Extending a lower bound as orbitals are added: 8 electrons in 6 orbitals of molecular silicon dioxide

Molecular silicon dioxide (O₂Si, SMILES O=[Si]=O, with its heavy atoms numbered from the left). It lies along z. Bond lengths in Å: O1–Si, Si–O3 1.49. We keep 8 electrons in 6 localized RHF/cc-pVDZ orbitals, and freeze the other 22. Filled in the mean field: 1 = πx(O1–Si), 2 = πy(O1–Si), 3 = πx(Si–O3), 4 = πy(Si–O3). Empty: 5 = πx*(O1–Si–O3), 6 = πy*(O1–Si–O3).

Let a_p and b_p remove an up and a down electron from orbital p, and E_pq = a_p†a_q + b_p†b_q. Then H = Σ h_pq E_pq + ½ Σ (pq|rs) (E_pq E_rs − δ_qr E_ps) is defined by these rounded integrals, with h_pq = h_qp and (pq|rs) = (qp|rs) = (rs|pq). Any others are set to zero. That can drop small repulsion integrals, apart from their mean field, which we add to h. With that and the rounding, this H is only a model of the active space. Energies are in millihartree.
h11 = −3120, h22 = −3120, h33 = −3120, h44 = −3120, h55 = −2443, h66 = −2443, h13 = 37, h15 = −229, h24 = 37, h26 = −229, h35 = −229, h46 = −229
(11|11) = 653, (11|22) = 592, (11|33) = 198, (11|44) = 196, (11|55) = 354, (11|66) = 335, (22|22) = 653, (22|33) = 196, (22|44) = 198, (22|55) = 335, (22|66) = 354, (33|33) = 653, (33|44) = 592, (33|55) = 354, (33|66) = 335, (44|44) = 653, (44|55) = 335, (44|66) = 354, (55|55) = 367, (55|66) = 335, (66|66) = 367
(12|12) = 30, (13|13) = 2, (15|15) = 71, (16|16) = 7, (24|24) = 2, (25|25) = 7, (26|26) = 71, (34|34) = 30, (35|35) = 71, (36|36) = 7, (45|45) = 7, (46|46) = 71, (56|56) = 16
(11|13) = −11, (11|15) = 131, (11|24) = −10, (11|26) = 114, (11|35) = −34, (11|46) = −31, (22|13) = −10, (22|15) = 114, (22|24) = −11, (22|26) = 131, (22|35) = −31, (22|46) = −34, (33|13) = −11, (33|15) = −34, (33|24) = −10, (33|26) = −31, (33|35) = 131, (33|46) = 114, (44|13) = −10, (44|15) = −31, (44|24) = −11, (44|26) = −34, (44|35) = 114, (44|46) = 131, (55|26) = 4, (55|46) = 4, (66|15) = 4, (66|35) = 4
(12|16) = 8, (12|25) = 8, (12|36) = −2, (12|45) = −2, (12|56) = 10, (13|15) = −8, (13|26) = −6, (13|35) = −8, (13|46) = −6, (15|24) = −6, (15|26) = 58, (15|35) = −2, (15|46) = −4, (16|25) = 7, (16|34) = −2, (16|56) = −3, (24|26) = −8, (24|35) = −6, (24|46) = −8, (25|34) = −2, (25|56) = −3, (26|35) = −4, (26|46) = −2, (34|36) = 8, (34|45) = 8, (34|56) = 10, (35|46) = 58, (36|45) = 7, (36|56) = −3, (45|56) = −3

We have numbered the empty orbitals roughly in order of falling occupation, from a preliminary diagonalization of the whole active space. We begin with orbitals 1 to 5, dropping every term of H that has another, and then bring back orbital 6. H, E₀, the operators and the sums over orbitals always refer to the orbitals kept so far.

E₀ is the lowest energy of this finite-basis H for 8 electrons with total spin 0. ⟨H⟩ is linear in the moments γ_pq = ⟨E_pq⟩ and Γ(pq|rs) = ⟨E_pq E_rs⟩ − δ_qr γ_ps, the spin-free one- and two-electron reduced density matrices (RDMs). As H is real, we can take the state to be real, with γ_pq = γ_qp and Γ(pq|rs) = Γ(rs|pq) = Γ(qp|sr). Minimizing ⟨H⟩ over all values of the moments that meet a chosen set of necessary conditions is a semidefinite program, and gives a lower bound (the variational 2-RDM method, or bootstrap).

Our operators are the excitations E_pq, the triplet excitations M_pq = √6 b_p†a_q, the singlet pairs S_pq = b_q a_p + b_p a_q, the triplet pairs T_pq = √6 a_q a_p, the hole pairs S† and T†, and c_p = √2 a_p and c†. The square roots only clear fractions. Averaging a state over all directions of its spin leaves γ and Γ unchanged, so we always do so, for trial states too. Then γ and Γ determine the averages of our operators' products. Normal ordering gives
⟨M_pq†M_rs⟩ = 3δ_pr γ_qs − Γ(qp|rs) − 2Γ(qs|rp)
⟨S_pq†S_rs⟩ = Γ(pr|qs) + Γ(ps|qr)
⟨T_pq†T_rs⟩ = Γ(pr|qs) − Γ(ps|qr)
For holes, add 2δ_pq w_rs + 2δ_rs w_pq − δ_ps w_rq − δ_rq w_ps to each Γ(pq|rs), where w = δ − γ.

The N-representability conditions that we impose are:
- Sum rules, two for the number of electrons and one for the total spin: Σ γ_pp = 8, Σ_r Γ(pq|rr) = 7γ_pq and Σ_r Γ(pr|rq) = −2γ_pq.
- Box bounds: 0 ≤ γ_pp ≤ 2, 0 ≤ Γ(pp|qq) ≤ 4, and any other γ is within ±1 and Γ within ±2.
- ⟨A†A⟩ ≥ 0 for each single operator A above.
- The square O†O has ⟨O†O⟩ ≥ 0 for every real combination O of the operators in a chosen basis, so that their moment matrix ⟨A†B⟩ is positive semidefinite. It has a block for each type of operator, and the constant 1 counts as type E. Complete blocks give the P (S, T), Q (S†, T†) and G (E, M) conditions. With only two holes, as at the start, Q alone would already be exact.

This H is small enough to diagonalize, so we do that first. To make a trial state, we take the main kets of the exact lowest state, and optimize and round their amplitudes. This trial state, which we don't normalize, gives an upper bound. In its kets, pq creates the singlet pair a_p†b_q† + a_q†b_p†, and pp creates a_p†b_p†.
ψ = 500|11 22 33 44⟩ − 33|11 22 44 55⟩ − 33|22 33 44 55⟩ − 9|11 22 35 44⟩ − 9|15 22 33 44⟩ − 4|13 22 44 55⟩ − 2|11 22 33 55⟩ − 2|11 33 44 55⟩
Its energy is U ≈ −14597.583, and its correlation energy, counted from its first ket, is 9.6. The orbitals hold 1.99, 2.00, 1.99, 2.00 and 0.02 electrons. By the gap we mean U minus the lower bound, and by a gain or loss a rise or fall of the lower bound. We also solve with complete blocks beforehand, and use that bound and E₀ to judge our progress and decide when to stop.

We start with the operators that act only within orbitals {1, 3, 4, 5}:
Block E: all but E12, E21, E22, E23, E24, E25, E32, E42 and E52
Block M: all but M12, M21, M22, M23, M24, M25, M32, M42 and M52
Block S: all but S12, S22, S23, S24 and S25
Block S†: all but S12†, S22†, S23†, S24† and S25†
Block T: all but T12, T23, T24 and T25
Block T†: all but T12†, T23†, T24† and T25†
Block c: all but c2
Block c†: all but c2†
The bound is then −14941.

At each step we look for single operators or small groups that would rule out the current minimizer, and shortlist them, mainly by cheap estimates that use ψ. We try each candidate by solving again, and keep the one that raises the bound most per operator. Those that we show or work through are picked afterwards: the winner, and a sample that favours large gains and violations. Choices are made before rounding, and ties or very near ties are broken arbitrarily. Gains, losses and computed bounds follow from the rounded gaps, so a very small gain or loss shows as zero. Moments, matrix entries, weights and other diagnostics are each rounded from unrounded values, so they can disagree in the last digits, or show as zero when small. Numbers are computed in floating point unless they are called proved. Proved bounds are rounded outwards, and the windows between them come from the printed numbers, as do percentages. By the minimizer we mean the optimal moments, taken near their analytic centre if they aren't unique.

In tables, O combines the new operators, and perhaps some already in the basis, so that its square has a negative average at the minimizer.

Steps 1 to 5, showing only what we keep:
step | gap | add | O | ⟨O†O⟩ | in ψ | gain
1 | 343 | E24 | E24 − E35 | −4.0 | 0.01 | 197
2 | 146.4 | S22† | S22† + S44† | −8.0 | <0.01 | 110.0
3 | 36.4 | M42 | M35 + M42 | −8.0 | 0.03 | 19.9
4 | 16.52 | E25 | E25 − E34 | −4.0 | 0.01 | 8.34
5 | 8.18 | M25 | M14 + M25 | −8.0 | 0.03 | 8.16

With 5 operators added, the gap is 0.015. We stop here, and accept this gap against the 0.006 that complete blocks would leave. We try removing each operator in turn, and drop 34 that add little. We keep these, with a gap of 0.015:
Block E: all but E12, E13, E21, E22, E23, E31, E32, E42, E44 and E52
Block M: all but M12, M21, M22, M23, M24, M31, M32, M34 and M52
Block S†: S11†, S15†, S22†, S33†, S35†, S44†, S55†
Block T†: T13†, T14†, T34†, T35†, T45†

The sum-of-squares certificate for the conditions that we chose, rounded to rational numbers and verified in exact arithmetic, proves E₀ ≥ −14597.599.

With the trial state, we have proved −14597.599 ≤ E₀ ≤ −14597.583, a window of 0.016, or 0.17% of ψ's correlation energy. Our earlier diagonalization gave E₀ ≈ −14597.590, so the lower bound is off by 0.009 and the upper by 0.007.

Now bring back orbital 6, πy*(O1–Si–O3). That can lower E₀, so the last lower bound need not hold.

As before, we first diagonalize H, solve with complete blocks, and make a trial state:
ψ = 500|11 22 33 44⟩ − 32|11 22 33 66⟩ − 32|11 22 44 55⟩ − 32|11 33 44 66⟩ − 32|22 33 44 55⟩ − 23|11 22 35 46⟩ − 23|15 26 33 44⟩ − 14|11 22 33 46⟩ − 14|11 22 35 44⟩ − 14|11 26 33 44⟩ − 14|15 22 33 44⟩ − 7|11 22 35 66⟩ − 7|11 22 46 55⟩ − 7|15 33 44 66⟩ − 7|26 33 44 55⟩ + 5|11 26 35 44⟩ + 5|15 22 33 46⟩ + 4|11 26 44 55⟩ + 4|11 35 44 66⟩ + 4|15 22 33 66⟩ + 4|22 33 46 55⟩ + 3|11 22 34 56⟩ + 3|11 44 55 66⟩ + 3|12 33 44 56⟩ + 3|22 33 55 66⟩ − 2|11 24 35 66⟩ − 2|13 22 46 55⟩ + 2|13 24 55 66⟩ − 2|13 26 44 55⟩ − 2|15 24 33 66⟩
Its energy is U ≈ −14628.757, and its correlation energy, counted from its first ket, is 41. The orbitals hold 1.98, 1.98, 1.98, 1.98, 0.04 and 0.04 electrons.

With the basis that we have, the bound is −20351.

The dual solution is a certificate: it writes ⟨H⟩ as the bound plus nonnegative terms, such as weighted squares. A term's slack is its value in ψ, so the slacks add up to the gap and show where the bound, or ψ, falls short. In a tight certificate, an operator's square can therefore have a large weight only if the operator nearly annihilates ψ. A certificate's split into squares isn't unique, so squares that we quote in different places can come from different splits.

No operator in the basis acts on the new orbital yet. So for as long as box bounds account for over 30% of the gap, we try whole classes of operators that do, and keep the class that gains most per operator if it closes at least a fifth of the gap. The gap is 5722.
Terms with most slack, taking at most one from each block: 204(2 + Γ(22|26)) has 399; 204(2 + Γ(44|46)) has 399; 174(2 − Γ(15|66)) has 346.
The off-diagonal moments that lower the minimizer's energy most, relative to ψ, are Γ(22|26) = −2 (−0.05 in ψ; coefficient 262 in ⟨H⟩, counting every term with this moment), Γ(44|46) = −2 (−0.05 in ψ; coefficient 262 in ⟨H⟩) and Γ(11|26) = −2 (−0.10 in ψ; coefficient 228 in ⟨H⟩).
add | gain
E16, E26, E36, E46, E56 | 2779
E16, E26, E36, E46, E56, E61, E62, E63, E64, E65, E66 | 3934
E61, E62, E63, E64, E65 | 2423
M16, M26, M36, M46, M56 | 1679
M16, M26, M36, M46, M56, M61, M62, M63, M64, M65, M66 | 3661
M61, M62, M63, M64, M65 | 1536
S16, S26, S36, S46, S56, S66 | 344
S16†, S26†, S36†, S46†, S56†, S66† | 1953
T16, T26, T36, T46, T56 | 22
T16†, T26†, T36†, T46†, T56† | 270
We keep E16, E26, E36, E46 and E56.

The gap is 2943.
Off the diagonal, the energy is lowered most by Γ(22|26) = −2 (−0.05 in ψ; coefficient 262 in ⟨H⟩), Γ(44|46) = −2 (−0.05 in ψ; coefficient 262 in ⟨H⟩), Γ(15|22) = −2 (−0.10 in ψ; coefficient 228 in ⟨H⟩) and γ46 = 0.74 (−0.04 in ψ; coefficient −458 in ⟨H⟩).
add | gain
E61, E62, E63, E64, E65 | 558
E61, E62, E63, E64, E65, E66 | 1155
M16, M26, M36, M46, M56 | 941
M16, M26, M36, M46, M56, M61, M62, M63, M64, M65, M66 | 2124
M61, M62, M63, M64, M65 | 974
S16, S26, S36, S46, S56, S66 | 191
S16†, S26†, S36†, S46†, S56†, S66† | 1981
T16, T26, T36, T46, T56 | 0
T16†, T26†, T36†, T46†, T56† | 244
We keep S16†, S26†, S36†, S46†, S56† and S66†.

The gap is 962.
Slack in each block or other part of the certificate, leaving out any that rounds to zero: box bounds 414, single operators 12, E 135, M 116, S† 282, T† 3.
Terms with most slack: 78(2 + Γ(15|22)) has 149; the square of S66† + 0.37 S26† + 0.36 S22† + 0.34 S44† + … with weight 37 has 139.
Off the diagonal, the energy is lowered most by Γ(15|22) = −2 (−0.10 in ψ; coefficient 228 in ⟨H⟩), Γ(35|44) = −1.07 (−0.10 in ψ; coefficient 228 in ⟨H⟩) and γ15 = 0.36 (−0.04 in ψ; coefficient −458 in ⟨H⟩).
add | gain
E61, E62, E63, E64, E65 | 148
E61, E62, E63, E64, E65, E66 | 485
M16, M26, M36, M46, M56 | 327
M16, M26, M36, M46, M56, M61, M62, M63, M64, M65, M66 | 467
M61, M62, M63, M64, M65 | 294
S16, S26, S36, S46, S56, S66 | 35
T16, T26, T36, T46, T56 | 23
T16†, T26†, T36†, T46†, T56† | 110
We keep E61, E62, E63, E64, E65 and E66.

The gap is 477.
Off the diagonal, the energy is lowered most by Γ(15|22) = −1.23 (−0.10 in ψ; coefficient 228 in ⟨H⟩), Γ(35|44) = −0.86 (−0.10 in ψ; coefficient 228 in ⟨H⟩) and γ46 = 0.15 (−0.04 in ψ; coefficient −458 in ⟨H⟩).
add | gain
M16, M26, M36, M46, M56 | 126
M16, M26, M36, M46, M56, M61, M62, M63, M64, M65, M66 | 188
M61, M62, M63, M64, M65 | 97
S16, S26, S36, S46, S56, S66 | 0
T16, T26, T36, T46, T56 | 0
T16†, T26†, T36†, T46†, T56† | 57
We keep M16, M26, M36, M46 and M56.

Steps 1 to 8, showing only what we keep:
step | gap | add | O | ⟨O†O⟩ | in ψ | gain
1 | 351 | E22 | E22 + 0.9 E15 − 0.8 E33 + 0.6 E51 | −2.7 | 0.72 | 252
2 | 99.0 | E31 | E31 − E46 | −3.9 | 0.05 | 68.2
3 | 30.8 | E21 | E21 − E36 | −3.9 | 0.02 | 9.6
4 | 21.19 | S12† | S12† + 0.2 S56† | −0.10 | 0.040 | 4.78
5 | 16.41 | S34† | S34† + 0.2 S56† | −0.055 | 0.040 | 3.28
6 | 13.13 | T36† | T45† + 0.9 T36† | −0.074 | 0.0031 | 2.12
7 | 11.01 | T56† | T34† + 0.1 T56† | −0.021 | 0.020 | 2.38
8 | 8.63 | S25† | S16† − S25† | −0.039 | 0.0026 | 1.14

If a square averages to −v at the minimizer, forcing it up to zero should raise the bound by about kv²/2, where k is its stiffness. A new operator often gains more than that, since it allows other squares too. One extra solve gives the stiffness of every square: 1/k = gᵀ(∇²Φ)⁻¹g, where g is the gradient of that average with respect to the independent moments, and Φ = −μ Σ log det is the interior-point solver's barrier, summed over the blocks and scalar inequalities, at the central path's point with μ = gap/200.

Step 9. The gap is 7.49. We try 31 candidates, and show 8.
Slack by part: single operators 0.9, E 3.5, M 1.6, S† 1.3, T† 0.2.
Terms with most slack: the square of E11 + 0.97 E22 + 0.86 E26 − 3.91 + … with weight 136 has 1.6; the square of T12† with weight 57 has 0.8.
Off the diagonal, the energy is lowered most by Γ(35|44) = −0.120 (−0.097 in ψ; coefficient 228 in ⟨H⟩), γ46 = −0.032 (−0.043 in ψ; coefficient −458 in ⟨H⟩), Γ(15|26) = −0.221 (−0.186 in ψ; coefficient 116 in ⟨H⟩) and Γ(46|46) = −0.17 (−0.12 in ψ; coefficient 71 in ⟨H⟩).
add | lowest eigenvector of the enlarged matrix | eigenvalue −v | eigenvector's square in ψ | k | kv²/2 | gain
E12 | 0.6 E12 − 0.6 E45 + 0.3 E36 − 0.2 E43 + … | −0.017 | 0.0075 | 380 | 0.05 | 0.10
E13 | 0.7 E26 − 0.6 E13 − 0.2 E33 + 0.2 E11 + … | −0.043 | 0.0063 | 12 | 0.01 | 0.40
M24 | 0.6 M44 + 0.6 M24 + 0.4 M42 − 0.2 M33 + … | −0.068 | 0.030 | 0.57 | <0.01 | 0.50
M64 | 0.8 M46 + 0.5 M35 − 0.1 M33 − 0.08 M64 + … | −0.025 | 0.010 | 1300 | 0.41 | 0.71
M65 | 0.7 M65 − 0.6 M56 + 0.4 M43 − 0.2 M45 + … | −0.062 | 0.051 | 61 | 0.12 | 0.21
S45† | 0.7 S45† + 0.5 S25† − 0.3 S12† − 0.2 S36† + … | −0.037 | 0.0053 | 1200 | 0.82 | 1.00
T12† | 0.8 T12† + 0.4 T45† + 0.3 T34† − 0.3 T14† + … | −0.049 | 0.0034 | 340 | 0.41 | 1.29
T25† | 0.7 T45† + 0.6 T25† − 0.3 T34† + 0.2 T36† + … | −0.036 | 0.022 | 800 | 0.52 | 0.57
We keep T12†, which puts a triplet pair into πx(O1–Si) and πy(O1–Si). To see why T12† and T56† go together, note that T12†|15 26 33 44⟩ = T56†|11 22 33 44⟩. These kets have amplitudes −23 and 500 in ψ, so they cancel in T12† + 0.046 T56†. Its square averages to 0.0028 in ψ, against 0.015 for T12† alone. The new certificate has T12† in the square of T12† − 0.06 T14† + 0.05 T45† + 0.04 T56† + …, with weight 79, and its cross terms with T12† supply −10 of the coefficient −20 of Γ(11|24) in ⟨H⟩.

Step 10. The gap is 6.20. We try 30 candidates, and show 11.
(a) The minimizer has γ55 = 0.060 (0.042 in ψ) and γ24 = 0.013 (0.003 in ψ; coefficient 74 in ⟨H⟩). For A = T25†, B = T16† and C = T45†,
⟨A†A⟩ = 6 − 3γ22 − 3γ55 + Γ(22|55) − Γ(25|52) = 0.044
⟨A†B⟩ = Γ(12|65) − Γ(15|62) = −0.070, ⟨B†B⟩ = 6 − 3γ11 − 3γ66 + Γ(11|66) − Γ(16|61) = 0.05
⟨A†C⟩ = −3γ24 + Γ(24|55) − Γ(25|54) = −0.055, ⟨B†C⟩ = Γ(14|65) − Γ(15|64) = 0.01, ⟨C†C⟩ = 6 − 3γ44 − 3γ55 + Γ(44|55) − Γ(45|54) = 0.05
So O = A + 0.7B + 0.6C has ⟨O†O⟩ = −0.069, against 0.023 in ψ.
Adding T16† and T25† would give the enlarged matrix the lowest eigenvalue −0.052, whose eigenvector's square has stiffness 590, which suggests a gain of 0.80. They gain 2.13, and separately they gain 0.76 and 0.72.
(b) The minimizer has Γ(55|66) = 0.071 (0.02 in ψ), Γ(56|56) = −0.025 (0.000 in ψ; coefficient 16 in ⟨H⟩), γ55 = 0.060, γ66 = 0.056 and Γ(56|65) = −0.006. For O = M56 − 0.9 M65,
⟨O†O⟩ = [3γ66 − 2Γ(55|66) − Γ(56|65)] + 0.81[3γ55 − 2Γ(55|66) − Γ(56|65)] + 5.4Γ(56|56) = 0.032 + 0.036 − 0.135 = −0.067, against 0.15 in ψ.
Adding M65 would give eigenvalue −0.066 and stiffness 67, so we expect 0.15. It gains 0.28.
Gains from other candidates: E12 → 0.32; M12 → 0.19; M61 → 0.07; M63 → 0.05; M64 → 0.70; S14† → 0.16; S45† → 0.93; T16† → 0.76; T46† → 0.04.
We keep T16† and T25†. Since T16† puts an electron into the nearly full πx(O1–Si), it nearly annihilates ψ, and its square averages to only 0.046 there. The new certificate has T16† in the square of T16† + 0.84 T25† + 0.74 T12† − 0.15 T14† + …, with weight 36, and its cross terms with T16† supply −160 of the coefficient −458 of γ26 in ⟨H⟩.

Step 11. The gap is 4.07. We try 28 candidates, and show 9.
Terms with most slack: the square of S44† + 0.87 S11† + 0.78 S22† + 0.52 S33† + … with weight 42 has 0.6; the square of E35 + 0.99 E46 + 0.51 E26 + 1.71 + … with weight 96 has 0.5.
(a) The minimizer has γ55 = 0.053 (0.042 in ψ) and γ13 = 0.008 (0.003 in ψ; coefficient 74 in ⟨H⟩). For A = T15† and B = T35†,
⟨A†A⟩ = 6 − 3γ11 − 3γ55 + Γ(11|55) − Γ(15|51) = 0
⟨A†B⟩ = −3γ13 + Γ(13|55) − Γ(15|53) = −0.012, ⟨B†B⟩ = 6 − 3γ33 − 3γ55 + Γ(33|55) − Γ(35|53) = 0.000
So O = A + B has ⟨O†O⟩ = −0.024, against 0.0004 in ψ.
Adding T15† would give eigenvalue −0.012 and stiffness 1100, so we expect 0.08. It gains 0.14.
(b) The minimizer has γ55 = 0.053 (0.042 in ψ) and Γ(45|54) = −0.050 (−0.037 in ψ; coefficient 7 in ⟨H⟩). For A = S45†, B = S36† and C = S25†,
⟨A†A⟩ = 2 − γ44 − γ55 + Γ(44|55) + Γ(45|54) = 0.006
⟨A†B⟩ = Γ(34|65) + Γ(35|64) = 0.016, ⟨B†B⟩ = 2 − γ33 − γ66 + Γ(33|66) + Γ(36|63) = 0.012
⟨A†C⟩ = −γ24 + Γ(24|55) + Γ(25|54) = −0.008, ⟨B†C⟩ = Γ(23|56) + Γ(26|53) = 0.005, ⟨C†C⟩ = 2 − γ22 − γ55 + Γ(22|55) + Γ(25|52) = 0.01
So O = A − 0.8B + 0.5C has ⟨O†O⟩ = −0.021, against 0.0066 in ψ.
Adding S45† would give eigenvalue −0.016 and stiffness 2300, so we expect 0.29. It gains 0.64.
Gains from other candidates: E12 → 0.25; E52 → 0.02; M12 → 0.27; M31 → 0.06; M64 → 0.55; S22, S55 and S66 → 0.09; T23† → 0.50.
We keep S45†, which puts a singlet pair into πy(Si–O3) and πx*(O1–Si–O3). Since S45† puts an electron into the nearly full πy(Si–O3), it nearly annihilates ψ, and its square averages to only 0.013 there. The new certificate has S45† in the square of S45† + 0.82 S34† − 0.61 S36† − 0.17 S16† + …, with weight 39, and its cross terms with S45† supply 63 of the coefficient 228 of Γ(35|44) in ⟨H⟩.

Step 12. The gap is 3.43. We try 28 candidates, and show 12.
(a) The minimizer has Γ(44|66) = 0.060 (0.053 in ψ) and Γ(46|46) = −0.148 (−0.123 in ψ; coefficient 71 in ⟨H⟩). For A = M46, B = M42 and C = M64,
⟨A†A⟩ = 3γ66 − 2Γ(44|66) − Γ(46|64) = 0.0330
⟨A†B⟩ = 3γ26 − Γ(24|46) − 2Γ(26|44) = −0.017, ⟨B†B⟩ = 3γ22 − 2Γ(22|44) − Γ(24|42) = 0.07
⟨A†C⟩ = −3Γ(46|46) = 0.444, ⟨B†C⟩ = −3Γ(24|64) = 0.01, ⟨C†C⟩ = 3γ44 − 2Γ(44|66) − Γ(46|64) = 5.81
So O = A + 0.2B − 0.08C has ⟨O†O⟩ = −0.0052, against 0.0077 in ψ.
Adding M64 would give eigenvalue −0.013 and stiffness 2000, so we expect 0.17. It gains 0.37.
(b) The minimizer has Γ(12|54) = 0.018 (0.000 in ψ; coefficient −4 in ⟨H⟩) and Γ(24|55) = 0.012 (0.005 in ψ; coefficient 0 in ⟨H⟩). For A = M25, B = M45, C = M14 and D = M63,
⟨A†A⟩ = 3γ55 − 2Γ(22|55) − Γ(25|52) = 0.03119
⟨A†B⟩ = −2Γ(24|55) − Γ(25|54) = −0.02112, ⟨B†B⟩ = 3γ55 − 2Γ(44|55) − Γ(45|54) = 0.0340
⟨A†C⟩ = −2Γ(12|54) − Γ(14|52) = −0.0361, ⟨B†C⟩ = −3Γ(14|54) = 0.0043, ⟨C†C⟩ = 3γ44 − 2Γ(11|44) − Γ(14|41) = 0.0712
⟨A†D⟩ = −Γ(25|36) − 2Γ(26|35) = −0.077, ⟨B†D⟩ = −2Γ(35|46) − Γ(36|45) = 0.321, ⟨C†D⟩ = −Γ(14|36) − 2Γ(16|34) = −0.003, ⟨D†D⟩ = 3γ33 − 2Γ(33|66) − Γ(36|63) = 5.81
So O = A + 0.9B + 0.45C − 0.03D has ⟨O†O⟩ = −0.0013, against 0.027 in ψ.
Adding M63 would give eigenvalue −0.0035 and stiffness 980, so we expect 0.01. It gains 0.02.
Gains from other candidates: E12 → 0.15; M12 → 0.17; M22 → 0.27; M31 → 0.04; M32 → 0.00; M66 → 0.27; S23† → 0.32; T15† → 0.10; T23† → 0.31; T46† → 0.01.
We keep M64, which moves an electron from πy(Si–O3) to πy*(O1–Si–O3) and flips its spin. Note that M46|11 22 33 66⟩ = −M64|11 22 33 44⟩. These kets have amplitudes −32 and 500 in ψ, so they cancel in M46 − 0.064 M64. Its square averages to 0.0043 in ψ, against 0.027 for M46 alone. The new certificate has M64 in the square of M46 + 0.79 M35 − 0.42 M33 − 0.07 M64 + …, with weight 24, and its cross terms with M64 supply 5.5 of the coefficient 14 of Γ(36|45) in ⟨H⟩.

Step 13. The gap is 3.06. We try 28 candidates, and show 12.
(a) The minimizer has Γ(13|62) = 0.05 (0.00 in ψ; coefficient −12 in ⟨H⟩) and Γ(12|23) = −0.017 (−0.002 in ψ; coefficient 0 in ⟨H⟩). For A = M22, B = M26, C = M13 and D = M42,
⟨A†A⟩ = 3γ22 − 3Γ(22|22) = 0.037
⟨A†B⟩ = 3γ26 − 3Γ(22|26) = 0.0236, ⟨B†B⟩ = 3γ66 − 2Γ(22|66) − Γ(26|62) = 0.039
⟨A†C⟩ = −2Γ(12|23) − Γ(13|22) = 0.027, ⟨B†C⟩ = −2Γ(12|63) − Γ(13|62) = −0.027, ⟨C†C⟩ = 3γ33 − 2Γ(11|33) − Γ(13|31) = 0.066
⟨A†D⟩ = −3Γ(22|24) = −0.026, ⟨B†D⟩ = −3Γ(24|26) = 0.001, ⟨C†D⟩ = −Γ(13|24) − 2Γ(14|23) = −0.008, ⟨D†D⟩ = 3γ22 − 2Γ(22|44) − Γ(24|42) = 0.07
So O = A − 0.9B − 0.6C + 0.3D has ⟨O†O⟩ = −0.019, against 0.045 in ψ.
Adding M22 would give eigenvalue −0.018 and stiffness 640, so we expect 0.10. It gains 0.16.
(b) The minimizer has Γ(13|62) = 0.05 (0.00 in ψ; coefficient −12 in ⟨H⟩). For A = T23† and B = T16†,
⟨A†A⟩ = 6 − 3γ22 − 3γ33 + Γ(22|33) − Γ(23|32) = 0
⟨A†B⟩ = Γ(12|63) − Γ(13|62) = −0.068, ⟨B†B⟩ = 6 − 3γ11 − 3γ66 + Γ(11|66) − Γ(16|61) = 0.05
So O = A + 0.7B has ⟨O†O⟩ = −0.071, against 0.017 in ψ.
Adding T23† would give eigenvalue −0.059 and stiffness 0.15, so we expect less than 0.01. It gains 0.32.
Gains from other candidates: E12 → 0.16; E13 → 0.19; E42 → 0.09; M12 → 0.18; M24 → 0.04; M65 → 0.04; S23† → 0.24; S24† → 0.16; T15† → 0.08; T46† → 0.01.
We keep T23†, which puts a triplet pair into πy(O1–Si) and πx(Si–O3).

With 36 operators added, the gap is 2.737. We stop here, and accept this gap against the 1.426 that complete blocks would leave. We try removing each operator in turn, and drop 10 that add little. We keep these, with a gap of 2.849:
Block E: all but E12, E13, E23, E32, E41, E42, E44 and E52
Block M: M13, M14, M15, M25, M26, M33, M35, M42, M44, M46, M51, M53, M64
Block S†: all but S13†, S14†, S23† and S24†
Block T†: all but T15†, T24†, T26† and T46†

The sum-of-squares certificate for the conditions that we chose, rounded to rational numbers and verified in exact arithmetic, proves E₀ ≥ −14631.607. These are some of its main squares:
weight | operator | slack
175 | T34† − 0.14 T45† + 0.14 T36† − 0.09 T14† + … | 0.03
140 | E15 + 0.77 E26 + 0.49 E22 − 1.78 + … | 0.31
136 | E46 + 0.84 E35 − 0.52 E22 + 1.99 + … | 0.40
110 | S22† + 0.37 S26† + 0.07 S66† − 0.03 S46† + … | 0.14
49 | E26 − 0.87 E35 + 0.63 E11 − 2.29 + … | 0.11
Note that S22†|11 33 44 66⟩ = S66†|11 22 33 44⟩. These kets have amplitudes −32 and 500 in ψ, so they cancel in S22† + 0.064 S66†. Its square averages to 0.0023 in ψ, against 0.018 for S22† alone.

With the trial state, we have proved −14631.607 ≤ E₀ ≤ −14628.757, a window of 2.850, or 7.0% of ψ's correlation energy. Our earlier diagonalization gave E₀ ≈ −14629.097, so the lower bound is off by 2.510 and the upper by 0.340.

Here is a summary, with the gaps that complete blocks would leave, alone and with the T1 and T2 conditions (⟨O†O + OO†⟩ ≥ 0 for every cubic O):
orbitals | operators kept | gap | with P, Q and G | with T1 and T2 too
5 | 44 | 0.015 | 0.006 | 0.006
6 | 70 | 2.849 | 1.426 | 0.376